Proving Temple's hypothesis for ¹A₁, ³A₁ and ³B₂ in LiH₃⁴⁺ (triangle with a tail, R = 1.5 bohr)

Two electrons move in the continuum around fixed nuclei: H(1), H(2) and H(3) form an equilateral triangle of side R, and Li is a distance R beyond H(3), on the line from the triangle's centre, where R = 1.5. In atomic units Ĥ = h₁ + h₂ + 1/r₁₂, with h = −∇²/2 − 1/r_H(1) − 1/r_H(2) − 1/r_H(3) − 3/r_Li. Energies omit the nuclear repulsion, 3·1/1.5 + 3/1.5 + 2·3/2.8978 ≈ 6.071. The point group is C2v, with H(1) at (0, 0.75, −1.62), H(2) at (0, −0.75, −1.62), H(3) at (0, 0, −0.32) and Li at (0, 0, 1.18). In each of the sectors ¹A₁ (totally symmetric), ³A₁ and ³B₂ (transforming like y), the levels are E₀ ≤ E₁ ≤ …, with each multiplet counted once. How much repulsion must a bound on E₁ keep for Temple's inequality to bound E₀?

Bounds are rounded outwards (lower ones and ρ down, upper ones up). Gaps and widths come from the printed numbers, and the gaps are rounded up.

For a normalized ψ of K symmetrized correlated Gaussians, λ = ⟨Ĥ⟩ is an upper bound and r = (Ĥ − λ)ψ is the residual. If λ < ρ ≤ E₁, then (Ĥ − E₀)(Ĥ − ρ) ≥ 0, which gives Temple's E₀ ≥ λ − ‖r‖²/(ρ − λ). Even with half its kinetic energy, h is certified to stay above −11.9. So with T the electrons' kinetic energy and any s > 0, Ĥ + c ≥ (T + s)/2 for c = 23.8 + s/2. Dividing the product by Ĥ + c discounts the residual's short wavelengths, and gives the weighted bound E₀ ≥ λ − μ(ρ + c)/(ρ − λ) for a certified μ ≥ 2⟨r|(T + s)⁻¹|r⟩. Both norms are rounded up far enough to cover the rounding of λ.

The states of h below −0.88 are counted by the eigenvalues above 1 of its Birman–Schwinger kernel. Expanding that in 2024 Sturmians, with a bound on the rest, shows that eigenvalue number 28 is at most 0.992, so there are only 27: 12×a₁ + 6×b₂ + 6×b₁ + 3×a₂. Gaussian orbitals |i⟩ approximate those, and 3×a₁ + 2×b₂ + b₁ more, marked °, allow for correlation. Bounds on their residuals prove h ≥ Σ eᵢ|i⟩⟨i| − 0.88(1 − P), where P projects on all 33. These are the main ones used below, with their radius about the centre of charge, their mean inverse distance from each kind of centre (which shows where they sit) and their e:

orbital | √⟨r²⟩ | ⟨1/r_H(1)⟩ | ⟨1/r_H(3)⟩ | ⟨1/r_Li⟩ | e
1a₁ | 1.28 | 0.35 | 0.69 | 2.98 | −5.878
2a₁ | 1.27 | 0.76 | 1.34 | 0.66 | −3.473
3a₁ | 1.84 | 0.87 | 0.82 | 0.62 | −2.535
1b₂ | 1.75 | 0.52 | 0.67 | 0.68 | −2.466
4a₁ | 2.4 | 0.30 | 0.45 | 0.80 | −2.071
2b₂ | 2.1 | 0.72 | 0.56 | 0.55 | −2.038
5a₁ | 2.6 | 0.43 | 0.64 | 0.50 | −1.690
7a₁ | 2.8 | 0.50 | 0.49 | 0.48 | −1.376
3b₂ | 3.2 | 0.36 | 0.44 | 0.42 | −1.332
4b₂ | 2.9 | 0.45 | 0.40 | 0.43 | −1.295
5b₂ | 4.1 | 0.34 | 0.32 | 0.32 | −1.083
13a₁° | 2.2 | 0.41 | 0.83 | 1.86 | −0.713
7b₂° | 2.5 | 0.78 | 0.58 | 0.79 | −0.648
8b₂° | 2.6 | 0.76 | 0.55 | 0.89 | −0.356

Without repulsion a configuration has its bare energy, the sum of its e. A state with an electron outside P is only known to lie above −5.878 − 0.88 = −6.758, a ceiling on every bound from these orbitals. Bazley's projection restores part of the repulsion: by Cauchy–Schwarz, 1/r₁₂ is at least the operator that is (Q r₁₂ Q)⁻¹ on a set Q of configurations and 0 elsewhere, so that replacement lowers every level. A bound is set either by an eigenvalue of the matrix inside Q or by something left outside. Q starts from the lowest two configurations. Each later step adds the lowest one outside if that holds the bound down, and otherwise the one that gains most at that step. The first few give a certificate: with their bare energies D on a diagonal and a rounded matrix M ≥ Q r₁₂ Q, completing squares in D + M⁻¹ − x leaves as many negative ones as there are eigenvalues below x. That is done with the exact M⁻¹ and shown rounded, without terms under 0.0005, and rounding M and x can leave it a little below the table's row for the same configurations. The conclusions use each table's last row, and not these short certificates. Each table also shows how far below λ the two bounds on E₀ fall with that ρ, rounded up.

¹A₁ has 15·16/2 (a₁⊗a₁) + 8·9/2 (b₂⊗b₂) + 7·8/2 (b₁⊗b₁) + 3·4/2 (a₂⊗a₂) = 190 configurations. With K = 256 (94 s), λ = −10.0538655, ‖r‖² = 0.290, s = 5, c = 26.3 and μ = 7.76×10⁻⁷.

added to Q | its bare energy | ρ set by | ρ | ρ − λ | Temple gap | weighted gap
nothing |  | 1a₁ 2a₁ | −9.351 | 0.7028655 | 0.413 | 0.0000188
(1a₁)² | −5.878 − 5.878 = −11.756 | 1a₁ 2a₁ | −9.351 | 0.7028655 | 0.413 | 0.0000188
1a₁ 2a₁ | −5.878 − 3.473 = −9.351 | Q's matrix | −8.821 | 1.2328655 | 0.236 | 0.0000111
1a₁ 3a₁ | −5.878 − 2.535 = −8.413 | Q's matrix | −8.794 | 1.2598655 | 0.231 | 0.0000108
1a₁ 13a₁° | −5.878 − 0.713 = −6.591 | Q's matrix | −8.789 | 1.2648655 | 0.230 | 0.0000108
1a₁ 7a₁ | −5.878 − 1.376 = −7.254 | Q's matrix | −8.782 | 1.2718655 | 0.229 | 0.0000107
(2a₁)² | −3.473 − 3.473 = −6.946 | Q's matrix | −8.780 | 1.2738655 | 0.228 | 0.0000107
all 190 |  | Q's matrix | −8.767 | 1.2868655 | 0.226 | 0.0000106

Dropping the repulsion already gives ρ > λ. For the first three, with x = −8.795:

rows of M | rows of M⁻¹, to four decimals | diagonal of D + M⁻¹ − x
0.739  −0.147  −0.077 | 1.3877  0.1319  0.0798 | −1.5733
−0.147  1.940  −0.651 | 0.1319  0.5793  0.1604 | 0.0233
−0.077  −0.651  2.414 | 0.0798  0.1604  0.4601 | 0.8421

The quadratic form is about −1.573(v₁ − 0.084v₂ − 0.051v₃)² + 0.846(v₃ + 0.198v₂)² + 0.0014v₂². Outside Q nothing is below 1a₁ 4a₁ at −7.949, so E₁ ≥ −8.795, against the table's −8.794.

³A₁ has 15·14/2 (a₁⊗a₁) + 8·7/2 (b₂⊗b₂) + 7·6/2 (b₁⊗b₁) + 3·2/2 (a₂⊗a₂) = 157 configurations. With K = 256 (92 s), λ = −8.8003261, ‖r‖² = 0.278, s = 5, c = 26.3 and μ = 4.23×10⁻⁶.

added to Q | its bare energy | ρ set by | ρ | ρ − λ | Temple gap | weighted gap
nothing |  | 1a₁ 3a₁ | −8.413 | 0.3873261 | 0.718 | 0.0001954
1a₁ 2a₁ | −5.878 − 3.473 = −9.351 | 1a₁ 3a₁ | −8.413 | 0.3873261 | 0.718 | 0.0001954
1a₁ 3a₁ | −5.878 − 2.535 = −8.413 | Q's matrix | −7.958 | 0.8423261 | 0.331 | 0.0000922
1a₁ 7a₁ | −5.878 − 1.376 = −7.254 | 1a₁ 4a₁ | −7.949 | 0.8513261 | 0.327 | 0.0000912
1a₁ 4a₁ | −5.878 − 2.071 = −7.949 | Q's matrix | −7.942 | 0.8583261 | 0.324 | 0.0000905
1a₁ 13a₁° | −5.878 − 0.713 = −6.591 | Q's matrix | −7.931 | 0.8693261 | 0.320 | 0.0000894
1a₁ 5a₁ | −5.878 − 1.690 = −7.568 | Q's matrix | −7.927 | 0.8733261 | 0.319 | 0.0000890
all 157 |  | Q's matrix | −7.910 | 0.8903261 | 0.313 | 0.0000874

Dropping the repulsion already gives ρ > λ. For the first three, with x = −7.946:

rows of M | rows of M⁻¹, to four decimals | diagonal of D + M⁻¹ − x
2.01  −0.59  −0.08 | 0.5390  0.1365  0.0366 | −0.8660
−0.59  2.48  −0.56 | 0.1365  0.4540  0.0811 | −0.0130
−0.08  −0.56  3.27 | 0.0366  0.0811  0.3206 | 1.0126

The quadratic form is about 1.013(v₃ + 0.036v₁ + 0.080v₂)² − 0.867(v₁ − 0.154v₂)² + 0.0011v₂². Outside Q nothing is below 1a₁ 4a₁ at −7.949, so E₁ ≥ −7.949.

³B₂ has 15·8 (a₁⊗b₂) + 7·3 (b₁⊗a₂) = 141 configurations. With K = 256 (100 s), λ = −7.801625, ‖r‖² = 0.371, s = 5, c = 26.3 and μ = 8.25×10⁻⁶.

added to Q | its bare energy | ρ set by | ρ | ρ − λ | Temple gap | weighted gap
nothing |  | 1a₁ 2b₂ | −7.916 | −0.114375 | no bound | no bound
1a₁ 1b₂ | −5.878 − 2.466 = −8.344 | Q's matrix | −7.829 | −0.027375 | no bound | no bound
1a₁ 2b₂ | −5.878 − 2.038 = −7.916 | Q's matrix | −7.440 | 0.361625 | 1.03 | 0.000431
1a₁ 5b₂ | −5.878 − 1.083 = −6.961 | Q's matrix | −7.431 | 0.370625 | 1.01 | 0.000421
1a₁ 4b₂ | −5.878 − 1.295 = −7.173 | Q's matrix | −7.424 | 0.377625 | 0.983 | 0.000413
1a₁ 8b₂° | −5.878 − 0.356 = −6.234 | Q's matrix | −7.418 | 0.383625 | 0.968 | 0.000407
1a₁ 7b₂° | −5.878 − 0.648 = −6.526 | Q's matrix | −7.412 | 0.389625 | 0.953 | 0.000400
all 141 |  | Q's matrix | −7.397 | 0.404625 | 0.917 | 0.000386

In this order it takes two configurations to lift ρ above λ. For the first three, with x = −7.432:

rows of M | rows of M⁻¹, to four decimals | diagonal of D + M⁻¹ − x
1.940  −0.568  −0.049 | 0.5543  0.1307  0.0213 | −0.3577
−0.568  2.484  −0.467 | 0.1307  0.4421  0.0514 | −0.0419
−0.049  −0.467  4.143 | 0.0213  0.0514  0.2474 | 0.7184

The quadratic form is about 0.718(v₃ + 0.030v₁ + 0.072v₂)² − 0.358(v₁ − 0.361v₂)² + 0.0011v₂². Outside Q nothing is below 1a₁ 3b₂ at −7.210, so E₁ ≥ −7.432, against the table's −7.431.

Below, E₀ is enclosed by λ and the smallest gap. Separate Ritz calculations bound E₁ from above. The width of E₀'s enclosure is given relative to the ionization energy (the ion's ground energy, from a separate trial function, less this level's upper bound: −5.873 + 10.053 = 4.180 for ¹A₁, −5.873 + 8.800 = 2.927 for ³A₁, −5.873 + 7.801 = 1.928 for ³B₂).

sector | leading configurations of E₀ → E₁ (uncertified) | E₀ | width | E₁ | E₁ − E₀
¹A₁ | (1a₁)² (95%) → 1a₁ 2a₁ (90%) | [−10.0538761, −10.0538655] | 0.00025% | [−8.767, −8.734] | [1.286, 1.320]
³A₁ | 1a₁ 2a₁ (96%) → 1a₁ 3a₁ (93%) | [−8.8004135, −8.8003261] | 0.0030% | [−7.91, −7.884] | [0.890, 0.917]
³B₂ | 1a₁ 1b₂ (84%) → 1a₁ 2b₂ (80%) | [−7.802011, −7.801625] | 0.020% | [−7.397, −7.370] | [0.404, 0.433]

The lowest triplet is ³A₁, as the same methods give ³B₂ ≥ −7.802011, ³B₁ ≥ −7.671 and ³A₂ ≥ −6.983.